Bounds on ground-state correlations in the extended Hubbard model on the frustrated diamond chain at n = 1/3

Spin-½ electrons move on an infinite one-dimensional lattice with sites A, B and C in each cell. Each cell's bonds, with the far end's cell offset in brackets, are of two types:
  α (sides): A–B, A–C, B–A(1), C–A(1), with t = 1, V = 2
  β (short diagonals): B–C, with t = 0.5, V = 1
Coordination numbers are 4 for A, and 3 for B and C.

  H = Σ_bonds [−t T_ij + V n_i n_j] + Σ_sites U d_i,

with T_ij = Σ_σ (c†_iσ c_jσ + h.c.), n_i = n_i↑ + n_i↓ and d_i = n_i↑ n_i↓. Here U = 4. There are n = 1/3 electrons per site, or 1 per cell, and e is the ground-state energy per site. What can be proved about ⟨d(A0)⟩ and ⟨n(A0) n(B0)⟩ and about other local means, in any ground state averaged over the translations and point symmetries of H? Sites are named by position, so B1 is site B of cell 1.

Bounds and proved ranges are rounded outwards (lower ends down, upper ends up). Percentages and ratios come from the printed numbers.

Averaging also over spin rotations changes none of the means bounded here. The state's expectation values (moments) have the given density, and obey four more kinds of constraint. Minimizing and maximizing a mean over all symmetric moments that do so is a semidefinite program, whose dual certifies the range.

Positivity: ⟨O†O⟩ ≥ 0 for every O on one bond, and for all linear combinations of the following. Operators are taken from windows: those of radius 0 to 2, counted in bonds, around the site B0 hold 1, 4 and 8 sites. The largest supplies c_i; b_i. That of radius 1 supplies S_i; {n_i, n_i²}; c_i c_i; c†_i c_j; c_i c_j; ñ_i c_j; S_i c_j; c†_i c_j c_j; S_i S_j; c†_i c_j c_k; S_i c_l; ñ_i c_l; ñ_i ñ_j c_k. Here a pair i, j is a bond; a triple i, j, k is any three connected sites; l is two bonds from i; ñ_i = n_i − 1; b_iσ = (2n_i,−σ − 1)c_iσ; S is the spin. Adjoints and all spin components are included. Positivity is also imposed for all O on the sites A0 B0 C0 A1. These involve 464 moments and give e ≥ −0.7491.

Energy: a ground state lies below every trial state. Uncorrelated sites, filled at random so as to minimize just the on-site terms, have energy 1/3. A Hartree–Fock state in a doubled cell (local spins up to 0.11, hardly any net spin) gives e ≤ −0.6304. Matrix-product states of bond dimension 16, 40 and 100 give e ≤ −0.6673, −0.6704 and −0.6710. So the moments' energy is held below −0.6710.

Stationarity: ⟨[H, O]⟩ = 0 for every number-conserving O. A search among O of low degree gave three independent equations with no new moments, raising the bound to −0.7490. Examples follow. We write P_ij = c†_i↑ c†_i↓ c_j↓ c_j↑ + h.c., X_ij = Σ_σ (c†_iσ c_jσ + h.c.) n_i,−σ, Y_ij = Σ_σ (c†_iσ c_jσ + h.c.)(n_i,−σ − n_j,−σ)², S_ij = ½ c†_i σ c_j + h.c. (σ being the Pauli matrices) and R_kij = c†_k↑ c†_k↓ (c_i↓ c_j↑ + c_j↓ c_i↑) + h.c.
O = Σ_σ c†_iσ c_jσ − h.c., with i = B1, j = A1, gives after merging equivalent terms
  −2⟨n(A1)⟩ + 2⟨n(B1)⟩ − 0.5⟨T(A1,B1)⟩ − 2⟨X(A1,B1)⟩ + 2⟨X(B1,A1)⟩ + ⟨T(B1,C1)⟩ − ⟨T(A1,A2)⟩ + ⟨T(B0,B1)⟩ + ⟨T(C0,B1)⟩ − ⟨n(B1) T(A1,C1)⟩ + 2⟨n(A1) T(B1,A2)⟩ − 2⟨n(B0) T(A1,B1)⟩ − 2⟨n(C0) T(A1,B1)⟩ = 0.
From the best trial state's unrounded means these terms are about −0.79602, 0.60198, −0.29554, −0.16648, 0.10102, 0.59181, −0.44729, 0.32806, 0.32806, −0.07779, 0.32864, −0.24832 and −0.24832, with sum −0.00019. Without stationarity, the moments found at the lowest and highest ⟨d(A0)⟩ make it 0.30 and −0.84.
O = Σ_σ n_i,−σ c†_iσ c_jσ − h.c., with i = C0, j = B0, gives after merging equivalent terms
  2⟨d(B0)⟩ + 2⟨X(B0,A0)⟩ − 0.5⟨n(B0) n(C0)⟩ + 2⟨S(B0)·S(C0)⟩ + ⟨P(B0,C0)⟩ + 1.5⟨Y(B0,C0)⟩ − ⟨n(B0) T(A0,C0)⟩ + 4⟨S(B0)·S(A0,C0)⟩ + 2⟨R(B0,A0,C0)⟩ = 0.
From the best trial state's unrounded means these terms are about 0.01682, 0.10102, −0.02015, −0.06042, 0.01681, 0.15605, −0.07779, −0.23336 and 0.10100, with sum −0.00002.

Stability: the state is a ground state of H − μN for some chemical potential μ, so ⟨O†[H − μN, O]⟩ ≥ 0. This is imposed for linear combinations of one-site operators from the window of radius 1. Since μ is unknown, they have to conserve N. For Hermitian O it is the sum rule ⟨[O, [H, O]]⟩ ≥ 0:
  O = d(A0) gives 4⟨X(A0,B0)⟩ ≥ 0;
  O = n(A0) gives 4⟨T(A0,B0)⟩ ≥ 0.

The table has the proved ranges as constraints are added, and then as some are weakened again.
constraints | ⟨d(A0)⟩ | ⟨n(A0) n(B0)⟩ | seconds
single bonds and energy | 0.000 to 0.135 | 0.000 to 0.094 | 0.1
positivity and energy | 0.000 to 0.086 | 0.011 to 0.081 | 7
+ stationarity | 0.000 to 0.070 | 0.017 to 0.077 | 7
+ stability | 0.000 to 0.070 | 0.017 to 0.077 | 6
all four, with the mean-field ceiling −0.6304 | 0.000 to 0.089 | 0.010 to 0.086 | 7
no energy ceiling | 0.000 to 0.407 | 0.000 to 0.667 | 6
no energy ceiling and no stability | 0.000 to 0.414 | 0.000 to 0.667 | 4
For ⟨d(A0)⟩, stationarity narrows the range by 19%. With no ceiling it is 5.8 times as wide. For ⟨n(A0) n(B0)⟩, stationarity narrows the range by 14%. With no ceiling it is 11 times as wide.

With all constraints, the proved ranges are these, beside uncertified values.
mean | bonds apart | proved range | best trial state | mean field
⟨n(A0)⟩ | 0 | 0.311 to 0.568 | 0.398 | 0.357
⟨n(B0)⟩ | 0 | 0.216 to 0.345 | 0.301 | 0.322
⟨d(A0)⟩ | 0 | 0.000 to 0.070 | 0.022 | 0.032
⟨d(B0)⟩ | 0 | 0.001 to 0.027 | 0.008 | 0.013
⟨T(B0,C0)⟩ | 1 | 0.391 to 0.686 | 0.592 | 0.643
⟨T(A0,B0)⟩ | 1 | 0.493 to 0.651 | 0.591 | 0.580
⟨T(A0,A1)⟩ | 2 | 0.167 to 0.718 | 0.447 | 0.428
⟨S(B0)·S(C0)⟩ | 1 | −0.081 to 0.011 | −0.030 | −0.019
⟨S(A0)·S(B0)⟩ | 1 | −0.052 to 0.001 | −0.031 | −0.029
⟨S(A0)·S(A1)⟩ | 2 | −0.284 to 0.051 | −0.047 | −0.015
⟨n(A0) n(B0)⟩ | 1 | 0.017 to 0.077 | 0.057 | 0.062
⟨n(B0) n(C0)⟩ | 1 | 0.003 to 0.113 | 0.040 | 0.025
⟨n(A0) n(A1)⟩ | 2 | 0.020 to 0.392 | 0.156 | 0.096
⟨P(A0,B0)⟩ | 1 | −0.018 to 0.058 | 0.020 | 0.031
⟨P(B0,C0)⟩ | 1 | −0.030 to 0.050 | 0.017 | 0.025

The sign of the spin correlation is left open for ⟨S(B0)·S(C0)⟩, ⟨S(A0)·S(B0)⟩ and ⟨S(A0)·S(A1)⟩. The ranges exclude none of the mean-field values. The energy itself is known to 7.8% of the 1.0043 gained over the uncorrelated sites: −0.7490 ≤ e ≤ −0.6710.